Bazley's bounds for two electrons on a sphere around a magnetic monopole, with screened Coulomb repulsion

Two electrons on a sphere that is pierced evenly by three flux quanta have H = ½(π₁² + π₂²) + V, with V = 50/(0.25r + r³) along the chord r, for unit radius. The π are kinetic momenta, every Landau level is kept, and there is no Zeeman term. E is the lowest level with total angular momentum 0, whose states are spatially antisymmetric.

Bounds are rounded outwards (lower ones down, upper ones up). Gaps come from the printed numbers.

Write the state as f(r) times the free state in the lowest Landau level. On f, H = 3/2 + K + V, and means ⟨…⟩ have the weight r⁷ on [0, 2]. Here Krᵏ = ¼k(k + 8) rᵏ − k(k + 6) rᵏ⁻², so Kr² = −16 + 5r² and Kr⁴ = −40r² + 12r⁴. ⟨Krᵏ⟩ = 0 and ⟨r⟩ = 16/9 give ⟨r²⟩ = 16/5, ⟨r³⟩ = 64/11, ⟨r⁴⟩ = 32/3, ⟨r⁵⟩ = 256/13, ⟨r⁶⟩ = 256/7, ⟨r⁷⟩ = 1024/15, ⟨r⁸⟩ = 128, ⟨r⁹⟩ = 4096/17 and ⟨r¹¹⟩ = 16384/19.

K has eigenfunctions f₀ = 1, f₁ = 1 − (5/16)r² and f₂ = 1 − (3/4)r² + (21/160)r⁴, at 0, 5 and 12, and ⟨f₁²⟩ = ⟨1 − (5/8)r² + (25/256)r⁴⟩ = 1 − 2 + 25/24 = 1/24 and ⟨f₂²⟩ = ⟨1 − (3/2)r² + (33/40)r⁴ − (63/320)r⁶ + (441/25600)r⁸⟩ = 1 − 24/5 + 44/5 − 36/5 + 441/200 = 1/200. If P projects on the first n, Schwarz's inequality gives Bazley's V ≥ P(PV⁻¹P)⁻¹P. K plus this smaller operator is an n × n matrix with all other levels untouched, so its levels are lower bounds. V⁻¹ = (0.25r + r³)/50 needs
⟨f₀|0.25r + r³|f₀⟩ = ⟨(1/4)r + r³⟩ = 4/9 + 64/11 = 620/99
⟨f₀|0.25r + r³|f₁⟩ = ⟨(1/4)r + (59/64)r³ − (5/16)r⁵⟩ = 4/9 + 59/11 − 80/13 = −445/1287
⟨f₁|0.25r + r³|f₁⟩ = ⟨(1/4)r + (27/32)r³ − (615/1024)r⁵ + (25/256)r⁷⟩ = 4/9 + 54/11 − 615/52 + 20/3 = 995/5148
⟨f₀|0.25r + r³|f₂⟩ = ⟨(1/4)r + (13/16)r³ − (459/640)r⁵ + (21/160)r⁷⟩ = 4/9 + 52/11 − 918/65 + 224/25 = 278/32175
⟨f₁|0.25r + r³|f₂⟩ = ⟨(1/4)r + (47/64)r³ − (1243/1280)r⁵ + (3639/10240)r⁷ − (21/512)r⁹⟩ = 4/9 + 47/11 − 1243/65 + 1213/50 − 168/17 = −30913/1093950
⟨f₂|0.25r + r³|f₂⟩ = ⟨(1/4)r + (5/8)r³ − (207/160)r⁵ + (993/1280)r⁷ − (19719/102400)r⁹ + (441/25600)r¹¹⟩ = 217981/10392525.
Normalized, V⁻¹ ≈ [[0.1253, −0.03388, 0.002444], [−0.03388, 0.09277, −0.03916], [0.002444, −0.03916, 0.08390]], which is inverted before rounding.
n = 1 gives the level 50/(620/99) ≈ 7.984, but f₁ stays at 5, so only E − 3/2 ≥ 5.
For n = 2, inverting and adding K gives [[8.859, 3.235], [3.235, 16.960]], with lowest eigenvalue 12.9095 − √(4.0505² + 3.235²) ≈ 7.726 < 12, so E − 3/2 ≥ 7.725.
For n = 3, inverting and adding K gives [[9.0256, 3.9661, 1.5881], [3.9661, 20.1656, 6.9623], [1.5881, 6.9623, 27.1221]], with lowest eigenvalue 7.734 < 21, so E − 3/2 ≥ 7.734.

Rayleigh–Ritz in the same functions gives upper bounds. Here are the bounds on E − 3/2, with gaps relative to V's shift of this level, about 7.73.
n | lower | upper | gap
1 | 5.000 | 9.089 | 53%
2 | 7.725 | 7.772 | 0.61%
4 | 7.7345210 | 7.7345252 | 5.4×10⁻⁵%
8 | 7.7345234608 | 7.7345234692 | 1.1×10⁻⁷%
Even functions miss the cusp f′(0)/f(0) = 200/7. Altogether 9.2345234608 ≤ E ≤ 9.2345234692.